Grand potential of free fermions on a two-dimensional net with coordination 4, 6 and 8 at T = 1

The infinite net has sites A, B, C and D in each cell (r₁,r₂). The bonds are A–A(0,1), A–B, A–B(0,−1), A–B(0,1), A–D(−1,0), B–C, B–C(0,−1), B–C(0,1), C–C(0,1), C–D, C–D(0,−1), C–D(0,1) and their translates, where a bare letter means cell 0. Spinless fermions hop with the one-particle matrix h, whose elements are −1 on every bond, at zero chemical potential. With Boltzmann's constant 1, bound W = −T ln 2 − Ω, where Ω is the grand potential per site.

Bounds are rounded outwards (lower ones down, upper ones up), and the gaps between them come from the printed numbers.

Over h's eigenvalues ε, Ω = ⟨ε⟩/2 − T⟨ln 2cosh(ε/2T)⟩. So W is the mean of g(x) = ln cosh((1/2)√x) over the spectrum of x = h². As a sum of T ln(1 + x/ν²) over Matsubara frequencies ν, g has derivatives of alternating sign. The absolute entries of h map the site weights (5, 6, 7, 4) to (32, 36, 44, 26), at most 13/2 times as much, so x ≤ 169/4.

Summing the squares in a row of hᵏ gives the diagonal of h²ᵏ.
At A, h²: 6×1² = 6; h⁴: 6² + 3² + 7×2² + 11×1² = 84; h⁶: 17² + 2×16² + 2×13² + 9² + 4×8² + 3×7² + 2×6² + 7×4² + 9×3² + 8×2² + 4×1² = 1924.
At B, h²: 6×1² = 6; h⁴: 6² + 2×4² + 3² + 6×2² + 13×1² = 114; h⁶: 23² + 2×21² + 17² + 2×16² + 2×10² + 3×8² + 2×7² + 7×4² + 4×3² + 9×2² + 10×1² = 2896.
At C, h²: 8×1² = 8; h⁴: 8² + 2×4² + 3×3² + 4×2² + 13×1² = 152; h⁶: 23² + 2×21² + 2×19² + 17² + 3×16² + 2×10² + 5×8² + 2×7² + 2×5² + 5×4² + 4×3² + 10×2² + 4×1² = 4018.
At D, h²: 4×1² = 4; h⁴: 4² + 3² + 5×2² + 13×1² = 58; h⁶: 17² + 2×16² + 9² + 3×7² + 2×6² + 2×5² + 6×4² + 7×3² + 7×2² + 12×1² = 1350.

For k = 0, 1, …, the moments mₖ = ⟨xᵏ⟩ begin 1, 6, 102, 2547, 75210, 2402791, 79989903, 2728697642. The means of (169/4 − x)xᵏ begin 145/4, 303/2, 3525/2, 129603/4, 1549663/2, 86112067/4.

A Gauss, Radau or Lobatto rule replaces the spectrum by a few weighted nodes with the same moments up to order K, fixing none, one or both ends of x's range as nodes. The others are the roots of a polynomial that is orthogonal under the weight which vanishes at those ends. The rule integrates a Hermite interpolant of g, whose remainder has one sign, so rules with a node at 0 give lower bounds and the others upper bounds.
K = 1: Lobatto gives (145/169) g(0) + (24/169) g(169/4), so W ≥ 0.363.
   Gauss gives g(6), so W ≤ 0.615.
K = 2: Radau gives (11/17) g(0) + (6/17) g(17), so W ≥ 0.488.
   Radau gives 0.9522 g(606/145) + 0.047824 g(169/4) ≈ 0.4292 + 0.1224, so W ≤ 0.552.
K = 3: Lobatto gives 0.5498 g(0) + 0.4253 g(1175/101) + 0.02489 g(169/4) ≈ 0 + 0.444 + 0.064, so W ≥ 0.508.
   Gauss, from the roots of 22x² − 645x + 1626, gives 0.8646 g(2.786) + 0.1354 g(26.53) ≈ 0.2715 + 0.2556, so W ≤ 0.528.
K = 4: Radau, from the roots of 542x² − 21274x + 131579, gives 0.4501 g(0) + 0.47579 g(7.6926) + 0.074147 g(31.558) ≈ 0 + 0.3588 + 0.1571, so W ≥ 0.5159.
   Radau, from the roots of 218338x² − 4840045x + 9612306, gives 0.80461 g(2.2054) + 0.18080 g(19.962) + 0.014587 g(169/4) ≈ 0.20400 + 0.28064 + 0.03732, so W ≤ 0.5220.
K = 5: Lobatto, from the roots of 873846x² − 29226982x + 153130627, gives 0.4116 g(0) + 0.488077 g(6.50421) + 0.092193 g(26.942) + 0.008084 g(169/4) ≈ 0 + 0.32075 + 0.17588 + 0.02068, so W ≥ 0.5173.
   Gauss, from the roots of 177657x³ − 8492374x² + 87668409x − 112280685, gives 0.69494 g(1.4888) + 0.25182 g(12.587) + 0.053244 g(33.726) ≈ 0.1220 + 0.2793 + 0.1179, so W ≤ 0.5192.

Gaps are relative to the last row's midpoint, W ≈ 0.518, and some odd K are skipped.
K | W ≥ | W ≤ | gap/W
6 | 0.51815 | 0.51877 | 0.12%
7 | 0.51831 | 0.51853 | 0.042%
8 | 0.518400 | 0.518473 | 0.014%
10 | 0.5184281 | 0.5184367 | 0.0017%
12 | 0.5184313 | 0.5184325 | 0.00023%
13 | 0.51843163 | 0.51843201 | 7.3×10⁻⁵%
These rules and 20 exact moments took 0.2 s. The high-temperature series begins 3/4 − 17/32 + 283/320 − 42619/21504 ≈ −0.8788, with growing terms from the second on. Over a range of T, K = 8 gives:
T | W ≥ | W ≤
4 | 0.179958 | 0.179959
2 | 0.326693 | 0.326694
1 | 0.518400 | 0.518473
1/2 | 0.6965 | 0.7002
1/4 | 0.814 | 0.836

Now reverse the hopping's sign on the A–B(0,1) bonds.
At A, h²: 6×1² = 6; h⁴: 6² + 2² + 12×1² = 52; h⁶: 10² + 4×9² + 6² + 5×4² + 4×3² + 10×2² + 12×1² = 628.
At B, h²: 6×1² = 6; h⁴: 6² + 3² + 5×2² + 13×1² = 78; h⁶: 19² + 2×17² + 10² + 9² + 5×6² + 4×4² + 2×3² + 9×2² + 14×1² = 1432.
At C, h²: 8×1² = 8; h⁴: 8² + 2×4² + 2×3² + 3×2² + 14×1² = 140; h⁶: 3×19² + 3×17² + 3×16² + 2×8² + 2×7² + 2×6² + 2×5² + 4×4² + 2×3² + 10×2² + 6×1² = 3194.
At D, h²: 4×1² = 4; h⁴: 4² + 3² + 5×2² + 13×1² = 58; h⁶: 17² + 2×16² + 9² + 2×7² + 2×5² + 5×4² + 4×3² + 7×2² + 16×1² = 1190.
The moments become 1, 6, 82, 1611, 38298, 996731, …, first differing at m₂. With the same K for both models, it takes K = 3 to prove that this lowers Ω, by W ≥ 0.531 against the old bound, W ≤ 0.528.